Order of two Bloch levels at Γ in a rectangular lattice with plane group p2gg

A particle in the infinite continuum has H = −∇² + V, with

V = 0.5 C₁ + 0.2 C₂ + 0.3 C₃
C₁ = cos x cos y
C₂ = cos 2x
C₃ = sin x sin 2y

The coordinates are the phases bᵢ·r of the cell's reciprocal basis, so ∇² = ∂x² + 2∂y², with energies in units of ħ²b₁²/2m. Reciprocal vectors G = (h, j) have integer entries, and |G|² = h² + 2j².

At Bloch vector k = (0, 0), sector A is even under (x, y) → (−x + π, y + π), and odd under (x + π, −y + π). Sector B is even under (−x, −y), and odd under (x + π, −y + π). Bound their lowest levels, E_A and E_B, and Δ = E_B − E_A.

Bounds are rounded outwards (lower ones down, upper ones up). Percentages, and bounds on Δ for this V, come from the printed numbers.

Term by term V ≥ −(0.5×1 + 0.2×1 + 0.3×1) = −1, and subdividing the cell proves V ≥ v = −0.562.

Sector A has symmetrized waves of kinetic energy 1, 3, 6, …, of which twelve are needed.

function | kinetic energy t | mean square
f₁ = sin x | 1 | 1/2
f₂ = cos x sin y | 3 | 1/4
f₃ = sin 2x cos y | 6 | 1/4
f₄ = sin 2y | 8 | 1/2
f₅ = sin 3x | 9 | 1/2
f₆ = sin x cos 2y | 9 | 1/4
f₇ = cos 3x sin y | 11 | 1/4
f₈ = cos 2x sin 2y | 12 | 1/4
f₉ = sin 3x cos 2y | 17 | 1/4
f₁₀ = sin 4x cos y | 18 | 1/4
f₁₁ = cos x sin 3y | 19 | 1/4
f₁₂ = cos 3x sin 3y | 27 | 1/4

C₁f₁ = (1/2) f₃
C₂f₁ = −(1/2) f₁ + (1/2) f₅
C₃f₁ = (1/2) f₄ − (1/2) f₈
Vf₁ = −0.1 f₁ + 0.25 f₃ + 0.15 f₄ + 0.1 f₅ − 0.15 f₈
C₁f₃ = (1/4) f₁ + (1/4) f₅ + (1/4) f₆ + (1/4) f₉
C₂f₃ = (1/2) f₁₀
C₃f₃ = (1/4) f₂ − (1/4) f₇ + (1/4) f₁₁ − (1/4) f₁₂
Vf₃ = 0.125 f₁ + 0.075 f₂ + 0.125 f₅ + 0.125 f₆ − 0.075 f₇ + 0.125 f₉ + 0.1 f₁₀ + 0.075 f₁₁ − 0.075 f₁₂

So f₁ has energy θ = 1 − 0.1 = 0.9, and squared couplings (after normalization) w₃ = 0.25²/2 = 0.03125, w₄ = 0.15² = 0.0225, w₅ = 0.1² = 0.01 and w₈ = 0.15²/2 = 0.01125. Orthogonal to f₁ and f₃, H ≥ t + v ≥ 3 − 0.562 = 2.438. So E = 0.8882 is a lower bound if the Schur complement of H − E on f₁ and f₃ is nonnegative. Each other function lowers that by at most the product of its couplings over t + v − E, which leaves 1/2 × [[a, b], [b, c]], with
a = 0.0118 − 0.0225/6.5498 − 0.01/7.5498 − 0.01125/10.5498 ≥ 0.00597
c = 2.5559 − 0.0028125/1.5498 − 0.0234375/7.5498 − 0.0028125/9.5498 − 0.0078125/15.5498 − 0.005/16.5498 − 0.0028125/17.5498 − 0.0028125/25.5498 ≥ 2.54961
|b| = |0.125 − 0.0125/7.5498| ≤ 0.12335
As a > 0 and ac ≥ b², E_A ≥ 0.8882. From above, f₁ + u f₃ has energy (0.9 + 0.25 u + 3 u²)/(1 + 0.5 u²), and u = −0.049 gives E_A ≤ 0.8939.

Sector B starts at t = 1, 2, 3, …, of which eight are needed.

function | t | mean square
g₁ = cos x | 1 | 1/2
g₂ = cos y | 2 | 1/2
g₃ = sin x sin y | 3 | 1/4
g₄ = cos 2x cos y | 6 | 1/4
g₅ = cos 3x | 9 | 1/2
g₆ = cos x cos 2y | 9 | 1/4
g₇ = sin 2x sin 2y | 12 | 1/4
g₈ = sin x sin 3y | 19 | 1/4

C₁g₁ = (1/2) g₂ + (1/2) g₄
C₂g₁ = (1/2) g₁ + (1/2) g₅
C₃g₁ = (1/2) g₇
Vg₁ = 0.1 g₁ + 0.25 g₂ + 0.25 g₄ + 0.1 g₅ + 0.15 g₇
C₁g₂ = (1/2) g₁ + (1/2) g₆
C₂g₂ = g₄
C₃g₂ = (1/2) g₃ + (1/2) g₈
Vg₂ = 0.25 g₁ + 0.15 g₃ + 0.2 g₄ + 0.25 g₆ + 0.15 g₈

Here θ = 1 + 0.1 = 1.1, and w₂ = 0.25² = 0.0625, w₄ = 0.25²/2 = 0.03125, w₅ = 0.1² = 0.01 and w₇ = 0.15²/2 = 0.01125. Keeping g₁ and g₂, with E = 1.027 below 3 − 0.562:
a = 0.073 − 0.03125/4.411 − 0.01/7.411 − 0.01125/10.411 ≥ 0.0634
c = 0.973 − 0.01125/1.411 − 0.02/4.411 − 0.03125/7.411 − 0.01125/17.411 ≥ 0.9556
|b| = |0.25 − 0.025/4.411| ≤ 0.2444
As a > 0 and ac ≥ b², E_B ≥ 1.027. From above, g₁ + u g₂ has energy (1.1 + 0.5 u + 2 u²)/(1 + u²), and u = −0.26 gives E_B ≤ 1.036.

So far 0.1331 ≤ Δ ≤ 0.1478, which already puts A lower. Now let P project on a sector's n functions of least kinetic energy, listed above or not. Ritz's upper bound ignores the rest. Schur's lower bound keeps the couplings to them, but lowers V to −0.562 among them. Aronszajn's lowers W = V + 0.562 ≥ 0 to WP(PWP)⁻¹PW, and also bounds the second level, which Temple's inequality needs.

sector | n | Ritz (upper) | Schur | Aronszajn | Temple | (upper − best lower)/splitting | time
A | 1 | 0.900 | 0.887 | 0.887 | 0.851 | 9.3% | 3 ms
A | 3 | 0.8939 | 0.8881 | 0.8882 | 0.8744 | 4.1% | 3 ms
A | 7 | 0.8897 | 0.8884 | 0.8884 | 0.8840 | 0.93% | 4 ms
A | 16 | 0.88851927 | 0.88851896 | 0.88851896 | 0.88851489 | 0.00022% | 4 ms
B | 1 | 1.10 | 0.95 | 0.98 | 0.88 | 86% | 3 ms
B | 3 | 1.0349 | 1.0281 | 1.0281 | 0.9939 | 4.8% | 3 ms
B | 7 | 1.0299 | 1.0287 | 1.0287 | 1.0181 | 0.86% | 3 ms
B | 17 | 1.02878544 | 1.02878539 | 1.02878539 | 1.02878396 | 3.6×10⁻⁵% | 3 ms

Hence 0.14026612 ≤ Δ ≤ 0.14026648, and A is lower. Among all the levels at this k (uncertified), E_A is band 2 and E_B is band 3.

First-order perturbation theory gives Δ = 0.2. Second order gives 0.9 − 0.03125/5 − 0.0225/7 − 0.01/8 − 0.01125/11 ≈ 0.88826 for A, which is provably too low, by about 0.18% of |Δ|. For B it gives 1.1 − 0.0625/1 − 0.03125/5 − 0.01/8 − 0.01125/11 ≈ 1.02898, which is provably too high, by about 0.14% of |Δ|.

With λV in place of V, the two unrounded second-order sums predict Δ ≈ 0.2 λ − 0.05929 λ².

λ | predicted | certified Δ
−1 | −0.259 | [−0.253, −0.252]
0.25 | 0.0463 | [0.0462, 0.0463]
0.5 | 0.0852 | [0.0848, 0.0849]
1 | 0.141 | [0.140, 0.141]
2 | 0.163 | [0.182, 0.183]
4 | −0.149 | [0.138, 0.139]